Gap of a frustration-free condensate with 4 modes

N bosons with annihilators a, b, c, d have the Hamiltonian H/N, where H = B₁†B₁ + B₂†B₂ + B₃†B₃ + B₄†B₄ + B₅†B₅ and
B₁ = a² − b²
B₂ = ab − b²
B₃ = ac − bc
B₄ = 4ad − c²
B₅ = 4bd − c²
Bound the least nonzero level Δ as N → ∞.

All bounds are rounded outwards (lower ones down, upper ones up). The percentage width comes from the printed bounds.

H is a sum of positive terms hᵢⱼ, one for each pair of particles. On monomials in the creation operators it acts by differentiation, and is an integer matrix. It conserves n(c) + 2n(d). Two particles: H = [[2,0,−2], [0,1,−2], [−2,−1,4]] on a²,ab,b²; H = [[1,−1], [−1,1]] on ac,bc; H = [[16,0,−8], [0,16,−8], [−4,−4,4]] on ad,bd,c²; and H = 0 on any other pair. So a pair term has norm 20.

Upper bounds. A condensate φ on which every B vanishes has zero energy. Move one boson to an eigenvector of the weighted sum of ∇B∇Bᵀ/|φ|². That state is an eigenstate of H/N up to an error of order 1/√N, so each nonzero eigenvalue x is at least Δ. A search for condensates with low x gave these examples. By amplitudes a:b:c:d,
0:0:0:1 has [[16,0,0,0], [0,16,0,0], [0,0,0,0], [0,0,0,0]], x²(x − 16)² = 0, so Δ ≤ 16.
1:1:0:0 has [[5,−5,0,0], [−5,5,0,0], [0,0,0,0], [0,0,0,32]]/2, x²(x − 5)(x − 16) = 0, so Δ ≤ 5.
9:9:12:4 has [[805,−549,−384,576], [−549,805,−384,576], [−384,−384,1152,−1728], [576,576,−1728,2592]]/322, x²(161x − 677)(161x − 2000) = 0, so Δ ≤ 677/161.
1:1:2:1 has [[25,−9,−16,16], [−9,25,−16,16], [−16,−16,32,−32], [16,16,−32,32]]/7, x²(7x − 34)(7x − 80) = 0, so Δ ≤ 34/7.
1:1:4:4 has [[277,−21,−128,64], [−21,277,−128,64], [−128,−128,128,−64], [64,64,−64,32]]/34, x²(17x − 149)(17x − 208) = 0, so Δ ≤ 149/17.

Lower bounds. H² sums products of pair terms that coincide (≥ 0), share one particle (T) or are disjoint (R ≥ 0). If T + tR ≥ κH for n particles and some fixed t, averaging over the n-subsets of N particles gives T + tR(n − 3)/(N − 3) ≥ κH(N − 2)/(n − 2). For large N the left side is at most H², so Δ ≥ κ/(n − 2). For n = 3, κ is the least generalized eigenvalue away from the zero mode. On the classes of connected states on which H acts:
a³,a²b,ab²,b³: H = [[6,0,−2,0], [0,4,−2,−6], [−6,−2,6,−6], [0,−2,−2,12]], T = [[24,0,−12,12], [0,18,−2,−48], [−36,−2,36,−66], [12,−16,−22,102]], 3κ³ − 48κ² + 225κ − 320 = 0, κ = 2.818
a²c,abc,b²c: H = [[4,−1,−2], [−2,3,−4], [−2,−2,6]], T = [[10,−3,−4], [−6,12,−18], [−4,−9,22]], 5κ² − 33κ + 51 = 0, κ = (33 − √69)/10
a²d,abd,ac²,b²d,bc²: H = [[34,0,−8,−2,0], [0,33,−8,−2,−8], [−8,−4,6,0,−2], [−2,−1,0,36,−8], [0,−4,−2,−8,6]], T = [[640,0,−160,−128,32], [0,576,−136,−128,−120], [−160,−68,52,40,12], [−128,−64,40,768,−168], [32,−60,12,−168,52]], (κ − 16)(123κ³ − 4913κ² + 44888κ + 67584) = 0, κ = −1.311
acd,bcd,c³: H = [[17,−1,−24], [−1,17,−24], [−4,−4,12]], T = [[96,32,−192], [32,96,−192], [−32,−32,96]], (9κ − 32)(κ − 8) = 0, κ = 32/9
ad²,bd²,c²d: H = [[32,0,−8], [0,32,−8], [−8,−8,4]], T = [[512,0,−128], [0,512,−128], [−128,−128,64]], (κ − 16)² = 0, κ = 16
That proves nothing.
For n = 4, t = 1, κ is the least generalized eigenvalue away from the zero mode. On the worst classes of connected states on which H acts:
a⁴,a³b,a²b²,ab³,b⁴: H = [[12,0,−2,0,0], [0,9,−2,−6,0], [−12,−3,10,−6,−12], [0,−6,−4,15,−12], [0,0,−2,−3,24]], T + R = [[120,0,−32,12,24], [0,90,−12,−96,96], [−192,−18,136,−72,−264], [48,−96,−48,246,−360], [24,24,−44,−90,504]], 19κ⁴ − 1010κ³ + 18792κ² − 145512κ + 399056 = 0, κ = 7.104
a³c,a²bc,ab²c,b³c: H = [[9,−1,−2,0], [−3,7,−4,−6], [−6,−4,9,−9], [0,−2,−3,15]], T + R = [[66,−10,−20,24], [−30,60,−30,−60], [−60,−30,102,−156], [24,−20,−52,192]], 44κ³ − 1277κ² + 11714κ − 34320 = 0, κ = 6.574
a³d,a²bd,a²c²,ab²d,abc²,b³d,b²c²: H = [[54,0,−8,−2,0,0,0], [0,52,−8,−2,−8,−6,0], [−12,−4,10,0,−2,0,−2], [−6,−2,0,54,−8,−6,−8], [0,−8,−4,−8,9,0,−6], [0,−2,0,−2,0,60,−8], [0,0,−2,−4,−3,−12,12]], T + R = [[2136,0,−352,−204,32,12,32], [0,1938,−304,−194,−296,−624,128], [−528,−152,144,56,2,48,−20], [−612,−194,112,2148,−304,−642,−272], [96,−296,4,−304,144,168,−36], [12,−208,32,−214,56,2790,−400], [48,64,−20,−136,−18,−600,184]], κ = 4.170
a²cd,abcd,ac³,b²cd,bc³: H = [[36,−1,−24,−2,0], [−2,35,−24,−4,−24], [−8,−4,15,0,−3], [−2,−2,0,38,−24], [0,−4,−3,−8,15]], T + R = [[906,−3,−720,−132,144], [−6,844,−600,−146,−552], [−240,−100,276,56,12], [−132,−73,168,1046,−744], [48,−92,12,−248,276]], (κ − 24)(403κ³ − 22367κ² + 326949κ − 547236) = 0, κ = 1.916
So Δ ≥ 0.958.

Lower bounds on Δ as n grows. Knabe's version uses only the n-particle gap ε and the pair term's norm, and the other columns are κ/(n − 2):
n | largest matrix | gap ε of H ≥ | Knabe (ε − 20)/(n − 2) | t = 0 | t = 1 | t = 100 | seconds
3 | 5 | 4.288 | none | fails (≈ −1.3) | fails (≈ −1.3) | fails (≈ −1.3) | 0.02
4 | 7 | 8.573 | none | 0.560 | 0.958 | 3.74 | 0.06
5 | 9 | 14.24 | none | 1.62 | 2.27 | 3.80 | 0.08
7 | 15 | 22.73 | 0.546 | 2.43 | 3.17 | 3.94 | 0.1
10 | 26 | 35.26 | 1.9075 | 2.79 | 3.58 | 4.03 | 0.2
15 | 51 | 56.34 | 2.79 | 2.85 | 3.83 | 4.08 | 0.4
25 | 126 | 98.23 | 3.40 | 2.85 | 3.99 | 4.129 | 1

So 4.129 ≤ Δ ≤ 677/161, a width of 1.8% of the upper bound. A worst state (uncertified) at n = 25, t = 100 has mean composition 28:28:41:3%, against 25:25:45:5% for the best condensate above.